Weighted clusters for a compass-type model on the J₁–J₂ pyrochlore lattice, K = (−1, −0.8)

Spins 1/2 with Pauli matrices σ = (X, Y, Z) sit on the infinite J₁–J₂ pyrochlore lattice. Its 3D cell has four sites (A1 to A4), and A2(−1,0,0) is A2 shifted by (−1,0,0) cells. Each cell's 36 bonds form two symmetry classes:
class 1, K₁ = −1: x-bonds A1–A2, A1–A2(−1,0,0), A1–A3, A1–A3(0,0,−1), A1–A4, A1–A4(0,1,0), A2–A3(1,0,0), A2–A3(0,0,−1), A2–A4(1,0,0), A2–A4(0,1,0), A3–A4, A3–A4(0,1,1) (first neighbours, making a connected net)
class 2, K₂ = −0.8: y-bonds A1–A2(0,−1,0), A1–A2(−1,0,−1), A1–A3(0,1,0), A1–A3(−1,0,−1), A1–A4(1,0,0), A1–A4(0,1,1), A2–A3, A2–A3(1,−1,−1), A2–A4(0,0,−1), A2–A4(1,1,0), A3–A4(0,0,1), A3–A4(−1,1,0); z-bonds A1–A2(0,0,1), A1–A2(−1,1,0), A1–A3(1,0,0), A1–A3(0,−1,−1), A1–A4(0,0,−1), A1–A4(−1,1,0), A2–A3(0,1,0), A2–A3(1,0,−1), A2–A4, A2–A4(1,1,1), A3–A4(0,1,0), A3–A4(1,0,1) (second neighbours, making a connected net)
H = Σ K σᵞᵢσᵞⱼ counts each bond once. Here γ is the bond's own axis. Bound the ground-state energy per site, e.

Bounds are rounded outwards (lower ones down, upper ones up), and a tiny safety margin can shift even round values. Unless stated otherwise, gaps and percentages come from the printed numbers.

Let k₁, k₂ be the means of ⟨σᵞσᵞ⟩ over each class. Then e = −3k₁ − 4.8 k₂. A symmetry that permutes the bonds' axes permutes X, Y and Z with them, by a rotation that includes time reversal if the permutation is odd. A site's half of its bonds splits by axis into anticommuting sums, with norms (3, 2.4, 2.4) at A1. Their squares add, so e ≥ −√(3² + 2.4² + 2.4²) ≥ −4.5300.

Any state bounds e from above. These repeat a unit along the given cell vectors, perhaps with commuting or disjoint gates on top, so that interval arithmetic can evaluate them on the infinite lattice.
optimized unit | repeated by | e ≤
four unentangled spins | (1,0,0) (0,1,0) (0,0,1) | −3 + 10⁻⁶
four spins with 36 commuting gates exp(−iθSᶻSᶻ), one a bond, in local axes | (1,0,0) (0,1,0) (0,0,1) | −3.1666
one 16-site cluster | (1,1,1) (1,0,2) (1,−1,−1) | −3.0537
one 16-site cluster joined by four 4-site gates | (1,1,1) (1,0,2) (1,−1,−1) | −3.0687

For Anderson's cluster bound, spread one cell's total couplings, −12 for k₁ and −19.2 for k₂, over the matching terms in a cluster, to make an operator W. Averaged over its symmetry copies, ⟨W⟩ = 4e in the ground state, so e ≥ λ/4 for its lowest eigenvalue λ. The weights can be tuned, and other terms added with weights that cancel over equivalent places, since neither changes that average. These are six of 50 clusters tried with tuned weights, each the best trade-off of bound and simplicity in its size range, except III, picked as a weaker contrast:
I, a triangle with two of its 36 neighbours: A1, A3, A2(0,−1,0), A1(0,−1,0), A3(0,−1,−1)
II, a tetrahedron with three of its 37 neighbours: A1, A2, A3, A4, A1(−1,0,0), A2(0,−1,0), A2(0,0,1)
III, A1 with six of its 18 neighbours: A1, A2, A3, A4, A2(−1,0,0), A3(0,0,−1), A4(0,1,0)
IV, a class-1 triangle with six of its 31 neighbours: A1, A2, A4(0,1,0), A3, A3(1,0,0), A3(0,1,0), A1(0,0,−1), A4(0,0,−1), A2(−1,0,−1)
V, a square with seven of its 43 neighbours: A1, A2, A1(0,1,0), A2(−1,1,0), A4(0,1,0), A3(0,1,0), A3(0,0,−1), A1(1,0,0), A2(−1,0,0), A2(0,1,0), A1(−1,1,0)
VI, a class-1 triangle with six of its 31 neighbours and three further sites: A1, A2, A4(0,1,0), A3, A3(1,0,0), A3(0,1,0), A1(0,0,−1), A4(0,0,−1), A2(−1,0,−1), A3(0,0,−2), A3(−1,0,−2), A3(0,−1,−2)

The table has certified lower bounds on e, with the number of free weights in brackets. The gap is from a row's best bound to the best trial state's energy, relative to that energy's magnitude, 3.1666.
cluster | sites | bonds by class | equal weights | tuned weights | added pair terms | added four-site terms | gap | seconds
I | 5 | 4+4 | −4.2377 | −4.1641 (3) | −4.1596 (9) | −4.1596 (28) | 31% | 0.1
II | 7 | 6+8 | −3.9152 | −3.8513 (6) | −3.7721 (20) | −3.7187 (128) | 17% | 2
III | 7 | 12+6 | −4.1341 | −3.9649 (1) | −3.9626 (2) | −3.9302 (3) | 24% | 0.3
IV | 9 | 9+12 | −3.7310 | −3.6683 (3) | −3.6591 (7) | −3.6499 (30) | 15% | 1
V | 11 | 16+16 | −3.8607 | −3.6595 (8) | −3.5776 (29) | not run | 13% | 7
VI | 12 | 12+18 | −3.6263 | −3.5617 (2) | −3.5068 (6) | not run | 11% | 2
On VI, tuned weights close 14% of the gap from −3.6263 and added pair terms 12%.

Number the sites of VI from 1 to 12. Each row's terms share its weight evenly.
for | terms | equal weight | mean in a ground state of that W | tuned weight
k₁ | 1–2, 1–3, 2–3, 7–8, 7–9, 8–9 | −6 | 0.712 | −10.1
k₁ | 1–4, 2–5, 3–6, 7–10, 8–12, 9–11 | −6 | 0.765 | −1.9
k₂ | 1–5, 1–6, 2–4, 2–6, 3–4, 3–5, 7–11, 7–12, 8–10, 8–11, 9–10, 9–12 | −12.8 | 0.321 | −9.5
k₂ | 1–8, 1–9, 2–7, 2–8, 3–7, 3–9 | −6.4 | 0.240 | −9.7
Equal weights let k₂ be 0.240 on 1–8 but 0.321 on the equivalent 1–5. Tuning gives these two terms the weights −1.6 and −0.79, and both means become 0.283 in a mixture of the tuned W's lowest states. With these rounded weights, interval Cholesky factorization proves W ≥ −14.2467, so e ≥ −3.5617.

That optimum still tells apart operators that the lattice makes equivalent. Added terms equalize the sets (a), (b) and (c) in turn, each the best of up to four tried, using three of the four further free weights.
set | added terms | mean just before its turn | weight
(a) | X₁X₅, X₁X₆, X₂X₄, X₂X₆, X₃X₄, X₃X₅, X₇X₁₁, X₇X₁₂, X₉X₁₀, X₉X₁₂, X₈X₁₀, X₈X₁₁ | 0.777 | 2.49
(a) | X₁X₈, X₁X₉, X₂X₈, X₂X₇, X₃X₇, X₃X₉ | 0.701 | −2.49
(b) | Y₁Y₂, Y₁Y₃, Y₂Y₃, Y₇Y₈, Y₇Y₉, Y₈Y₉, Z₁Z₂, Z₁Z₃, Z₂Z₃, Z₇Z₈, Z₇Z₉, Z₈Z₉ | −0.055 | −8.26
(b) | Y₁Y₄, Y₂Y₅, Y₃Y₆, Y₇Y₁₀, Y₉Y₁₁, Y₈Y₁₂, Z₁Z₄, Z₂Z₅, Z₃Z₆, Z₇Z₁₀, Z₉Z₁₁, Z₈Z₁₂ | −0.030 | 8.26
(c) | Y₆Y₁₀, Y₄Y₁₁, Y₅Y₁₂, Z₅Z₁₀, Z₆Z₁₁, Z₄Z₁₂ | 0.124 | 0.57
(c) | Y₅Y₁₀, Y₆Y₁₁, Y₄Y₁₂, Z₆Z₁₀, Z₄Z₁₁, Z₅Z₁₂ | −0.201 | −0.57
The four earlier weights are now −6.41, −5.59, −11.57, −7.63. With this rounding, W ≥ −14.0273, so e ≥ −3.5069, a gain of 0.0548. With unrounded weights, the three steps bring 25.5%, 21.5% and 53.0% of the gain. The table's −3.5068 comes from a separate certificate, with all six free weights tuned to seven decimals.

The best lower bound is the table's entry for VI with added pair terms, whose certificate isn't printed. So −3.5068 ≤ e ≤ −3.1666, which is 0.1666 to 0.5068 below the unentangled state's −3.
uncertified mean | optimum of cluster VI | best trial state | difference × coefficient in e
k₁ | 0.7319 | 0.9439 | −0.6360
k₂ | 0.2731 | 0.0698 | 0.9758
The last column adds up to 0.3398, which differs from cluster VI's gap of 0.3402 owing to rounding.

Retuning cluster V, without added terms, at other values of K₂ gives these bounds, beside its uncertified means:
K₂ | e ≥ | k₁ | k₂
−1.4 | −5.3811 | 0.19 | 0.57
−1.2 | −4.7126 | 0.28 | 0.54
−1 | −4.1201 | 0.49 | 0.44
−0.6 | −3.3383 | 0.86 | 0.21
−0.4 | −3.1376 | 0.95 | 0.12
0 | −3.0001 | 1.00 | 0.00
Used as a trial state at another K₂, the original ground state has energy e + (6k₂)(K₂ + 0.8), which can't be below that row's bound. Since e ≤ −3.1666, K₂ = 0 gives k₂ ≥ (−3.0001 + 3.1666)/4.8 ≥ 0.034 and K₂ = −1.4 gives k₂ ≤ (−5.3811 + 3.1666)/(−3.6) ≤ 0.616.